Is the CCSD density matrix that of any state? Bromoborane (H₂BBr) with B–H at 2.4 Å, (10e, 9o)

The model geometry is planar C2v, with these bond lengths in Å: B–Br 1.89; each B–H 1.20. Angle: H1–B–H2 124°. From there B–H1 and B–H2 are set to 2.4 Å, the pieces moving rigidly. H is the Coulomb Hamiltonian of 10 electrons in the 9 natural orbitals of a ¹A₁ CASSCF/cc-pVDZ solution, with 16 inner orbitals (9 a₁, 1 a₂, 3 b₁, 3 b₂) kept full. This finite model is defined by its integrals in double precision, and its lower bounds say nothing about the continuum.

Orbitals (C2v labels; main atomic weights):
1 (b₂): Br 4p
2 (b₁): Br 4pπ
3 (a₁): σ(B–Br); Br 4p 66%, B 2s 20%
4 (a₁): σ(B–H); B 2s 45%, H 1s 28%
5 (b₂): σ(B–H); H 1s 75%, B 2p 22%
6 (a₁): σ*(B–H); H 1s 72%, B 2s 20%
7 (b₂): σ*(B–H); B 2p 69%, H 1s 25%
8 (a₁): σ*(B–Br); B 2p 40%, Br 4p 26%, non-valence 19%
9 (b₁): B 2pπ

The determinant Φ with occupations |222220000⟩ lies at −2597.9058 hartree. E is H's lowest singlet eigenvalue, in millihartree (mEh) from there, and −E will be called the correlation energy. Which positivity conditions do the CCSD moments break, and does that take the CCSD energy below E?

Energy bounds are rounded outwards (lower ones down, upper ones up), and the Hartree–Fock, MP2, CCSD and CCSD(T) energies towards E. The bounds' gaps, and the percentages that follow, come from the printed numbers.

⟨H⟩ is linear in the one- and two-electron density matrices (the moments), so its minimum under conditions that every state obeys is a lower bound, here certified in interval arithmetic. The minimizing moments are called the optimum. With annihilators a, occupations n = a†a and their total N, ⟨B†B⟩ ≥ 0 for any linear combination B of monomials aa (D), a†a† (Q) or a†a (G). For aaa (T1) or a†aa (T2), the three-electron terms cancel in ⟨B†B + BB†⟩ ≥ 0. The moments are spin-invariant, and obey the sum rules ⟨X(N − 10)⟩ = ⟨XS_z⟩ = 0 for X = 1 or a†a.

Full CI (1,408 ¹A₁ functions) gives a state Ψ with the leading weights |222220000⟩ 0.672, |222202000⟩ 0.172, |222111100⟩ 0.092, |222020200⟩ 0.0080, |222022000⟩ 0.0075, |222002200⟩ 0.0074. Ψ proves E ≤ −176.716 and is numerically exact, so a lower bound's gap to that is its own slack. MP2, CCSD (iterated from the CISD amplitudes) and CCSD(T) are floating-point values for the same H, on the restricted Hartree–Fock solution that Φ relaxes to. Its HOMO–LUMO gap is 0.29 hartree. In mEh from Φ, it lies at −2.936, MP2 at −105.823, CCSD at −172.916 and CCSD(T) at −177.882.

The CCSD moments are symmetrized matrix elements between its left (Λ) and right states. They obey the sum rules and give its energy, but since the two states differ, squares need not be positive. Like the optima, they are uncertified. In this selection, n with no arrow counts both spins, and S is an orbital's spin.
rounded mean of | Ψ | CCSD | DQG+T1+T2 | DQG
n₁ | 1.992 | 1.994 | 1.991 | 1.984
n₂ | 1.979 | 1.981 | 1.978 | 1.968
n₃ | 1.970 | 1.972 | 1.968 | 1.959
n₄ | 1.844 | 1.859 | 1.842 | 1.838
n₅ | 1.521 | 1.485 | 1.520 | 1.532
n₆ | 0.490 | 0.521 | 0.491 | 0.484
n₇ | 0.149 | 0.139 | 0.151 | 0.155
n₈ | 0.029 | 0.026 | 0.030 | 0.041
n₉ | 0.027 | 0.023 | 0.028 | 0.040
a†₆↑a†₆↓a₅↓a₅↑ | −0.358 | −0.387 | −0.356 | −0.364
a†₇↑a†₇↓a₄↓a₄↑ | −0.112 | −0.143 | −0.110 | −0.120
a†₆↑a†₆↓a₄↓a₄↑ | −0.078 | −0.048 | −0.080 | −0.099
S₆·S₇ | −0.059 | −0.054 | −0.059 | −0.054
S₄·S₆ | −0.034 | −0.038 | −0.034 | −0.031

An eigenvalue is the least value of a condition's mean square over B with coefficients of norm 1. For the CCSD moments:
condition | eigenvalue | its operator B
D | −0.0087 | 0.70 a₇↓a₇↑ − 0.56 a₆↓a₆↑ − 0.29 a₅↓a₅↑ − 0.18 a₇↓a₅↑ + 0.18 a₇↑a₅↓ + …
Q | −0.0093 | 0.64 a†₄↑a†₄↓ − 0.63 a†₅↑a†₅↓ − 0.31 a†₆↑a†₆↓ + 0.18 a†₄↑a†₆↓ − 0.18 a†₄↓a†₆↑ + …
G | −0.0085 | 0.50 a†₅↑a₇↑ + 0.50 a†₅↓a₇↓ + 0.46 a†₄↑a₆↑ + 0.46 a†₄↓a₆↓ − 0.12 a†₆↑a₄↑ + …
T1 | −0.0083 | 0.71 a₇↓a₇↑a₁↑ − 0.53 a₆↓a₆↑a₁↑ − 0.28 a₅↓a₅↑a₁↑ + 0.22 a₇↑a₅↓a₁↑ − 0.20 a₇↓a₅↑a₁↑ + …
T2 | −0.016 | 0.48 a†₅↓a₆↓a₆↑ − 0.39 n₆↓a₅↑ − 0.37 n₆↑a₅↑ + 0.26 a†₇↓a₆↓a₄↑ + 0.26 n₅↓a₅↑ + …

CCSD violates D, for example on orbitals 4 [σ(B–H)] and 7 [σ*(B–H)]. Take B₁ = a₄↓a₄↑ and B₂ = a₇↓a₇↑.
rounded mean of | Ψ | CCSD
B₁†B₁ = n₄↑n₄↓ | 0.8716 | 0.8810
B₂†B₂ = n₇↑n₇↓ | 0.0234 | 0.0206
B₁†B₂ = a†₄↑a†₄↓a₇↓a₇↑ | −0.1116 | −0.1428
In the last column the cross term's size exceeds the Cauchy–Schwarz limit √(0.8810×0.0206) = 0.1347. For B = B₁ + 6B₂, ⟨B†B⟩ = 0.8810 + 36×0.0206 − 12×0.1428 = −0.0910, against 0.3748 in Ψ.

CCSD violates Q, for example on orbitals 5 [σ(B–H)] and 6 [σ*(B–H)]. Take B₁ = a†₆↑a†₆↓ and B₂ = a†₅↑a†₅↓.
rounded mean of | Ψ | CCSD
B₁†B₁ = (1−n₆↑)(1−n₆↓) = 1 − n₆↑ − n₆↓ + n₆↑n₆↓ | 0.7046 | 0.6917
B₂†B₂ = (1−n₅↑)(1−n₅↓) = 1 − n₅↑ − n₅↓ + n₅↑n₅↓ | 0.1904 | 0.2105
B₁†B₂ = a₆↓a₆↑a†₅↑a†₅↓ = a†₅↑a†₅↓a₆↓a₆↑ | −0.3576 | −0.3873
In the last column the cross term's size exceeds the Cauchy–Schwarz limit √(0.6917×0.2105) = 0.3816. For B = B₁ + 2B₂, ⟨B†B⟩ = 0.6917 + 4×0.2105 − 4×0.3873 = −0.0155, against 0.0358 in Ψ.

CCSD violates G, for example on orbitals 4, 5 [σ(B–H)] and 6, 7 [σ*(B–H)]. Take B₁ = a†₇↑a₄↓, B₂ = a†₅↑a₆↓ and B₃ = a†₄↑a₇↓.
rounded mean of | Ψ | CCSD
B₁†B₁ = n₄↓(1−n₇↑) = n₄↓ − n₄↓n₇↑ | 0.8969 | 0.9099
B₂†B₂ = (1−n₅↑)n₆↓ = n₆↓ − n₅↑n₆↓ | 0.2177 | 0.2408
B₃†B₃ = (1−n₄↑)n₇↓ = n₇↓ − n₄↑n₇↓ | 0.0492 | 0.0500
B₁†B₂ = a†₄↓a₇↑a†₅↑a₆↓ = −a†₄↓a†₅↑a₇↑a₆↓ | −0.1599 | −0.1548
B₁†B₃ = a†₄↓a₇↑a†₄↑a₇↓ = −a†₄↑a†₄↓a₇↓a₇↑ | 0.1116 | 0.1428
B₂†B₃ = a†₆↓a₅↑a†₄↑a₇↓ = −a†₄↑a†₆↓a₇↓a₅↑ | −0.0892 | −0.1052
For B = B₁ − 3B₂ − 8B₃, the last column gives ⟨B†B⟩ = 0.9099 + 9×0.2408 + 64×0.0500 + 6×0.1548 − 16×0.1428 − 48×0.1052 = −0.1285, against 0.8972 in Ψ.

CCSD violates T1, for example on orbitals 1 [Br 4p], 4 [σ(B–H)] and 7 [σ*(B–H)]. Take B₁ = a₄↓a₄↑a₁↑ and B₂ = a₇↓a₇↑a₁↑ (braces are anticommutators).
rounded mean of | Ψ | CCSD
{B₁†, B₁} = n₁↑n₄↑n₄↓ + (1−n₁↑)(1−n₄↑)(1−n₄↓) = 1 − n₁↑ − n₄↑ − n₄↓ + n₁↑n₄↑ + n₁↑n₄↓ + n₄↑n₄↓ | 0.8684 | 0.8784
{B₂†, B₂} = n₁↑n₇↑n₇↓ + (1−n₁↑)(1−n₇↑)(1−n₇↓) | 0.0232 | 0.0207
{B₁†, B₂} = [n₁↑ + (1−n₁↑)]a†₄↑a†₄↓a₇↓a₇↑ = a†₄↑a†₄↓a₇↓a₇↑ | −0.1116 | −0.1428
In the last column the cross term's size exceeds the Cauchy–Schwarz limit √(0.8784×0.0207) = 0.1348. For B = B₁ + 6B₂, ⟨B†B + BB†⟩ = 0.8784 + 36×0.0207 − 12×0.1428 = −0.0900, against 0.3644 in Ψ.

CCSD violates T2, for example on orbitals 1 [Br 4p], 5 [σ(B–H)] and 6 [σ*(B–H)]. Take B₁ = a†₁↓a₆↓a₆↑ and B₂ = a†₁↓a₅↓a₅↑.
rounded mean of | Ψ | CCSD
{B₁†, B₁} = (1−n₁↓)n₆↑n₆↓ + n₁↓(1−n₆↑)(1−n₆↓) = n₁↓ − n₁↓n₆↑ − n₁↓n₆↓ + n₆↑n₆↓ | 0.7030 | 0.6890
{B₂†, B₂} = (1−n₁↓)n₅↑n₅↓ + n₁↓(1−n₅↑)(1−n₅↓) | 0.1924 | 0.2133
{B₁†, B₂} = [(1−n₁↓) + n₁↓]a†₆↑a†₆↓a₅↓a₅↑ = a†₆↑a†₆↓a₅↓a₅↑ | −0.3576 | −0.3873
In the last column the cross term's size exceeds the Cauchy–Schwarz limit √(0.6890×0.2133) = 0.3834. For B = 3B₁ + 5B₂, ⟨B†B + BB†⟩ = 9×0.6890 + 25×0.2133 − 30×0.3873 = −0.0855, against 0.4090 in Ψ.

The lower bounds L are:
conditions | L | gap over −E | seconds
DQ | −905.572 | 412% | 0.2
DQG | −194.407 | 10% | 0.3
DQG+T1 | −183.789 | 4.0% | 0.8
DQG+T1+T2 | −177.587 | 0.49% | 5.9
Each comes with an identity ⟨H⟩ − L = a sum of squares, which holds for any moments that obey the sum rules. Split by condition, the certificates found give, in mEh:
certificate | moments | D | Q | G | T1 | T2 | rounding | ⟨H⟩ − L
DQ | Ψ | 109.844 | 619.011 | – | – | – | 0.001 | 728.856
DQ | CCSD | 112.379 | 620.277 | – | – | – | 0.000 | 732.656
DQG | Ψ | 1.742 | 3.156 | 12.791 | – | – | 0.002 | 17.691
DQG | CCSD | 1.733 | 2.813 | 16.945 | – | – | 0.000 | 21.491
DQG+T1 | Ψ | 0.342 | 0.655 | 2.146 | 3.930 | – | 0.000 | 7.073
DQG+T1 | CCSD | 0.363 | 0.474 | 4.646 | 5.391 | – | −0.001 | 10.873
DQG+T1+T2 | Ψ | 0.005 | 0.087 | 0.107 | 0.000 | 0.670 | 0.002 | 0.871
DQG+T1+T2 | CCSD | 0.014 | 0.096 | 0.667 | 0.000 | 3.894 | 0.000 | 4.671

CCSD is at least 3.800 mEh above E (about 2.2% of −E), although no state has its moments. Only DQG+T1+T2 shows that CCSD(T) is below E, and puts it at least 0.295 mEh below (about 0.17% of −E). MP2 is at least 70.893 mEh above E (about 40% of −E).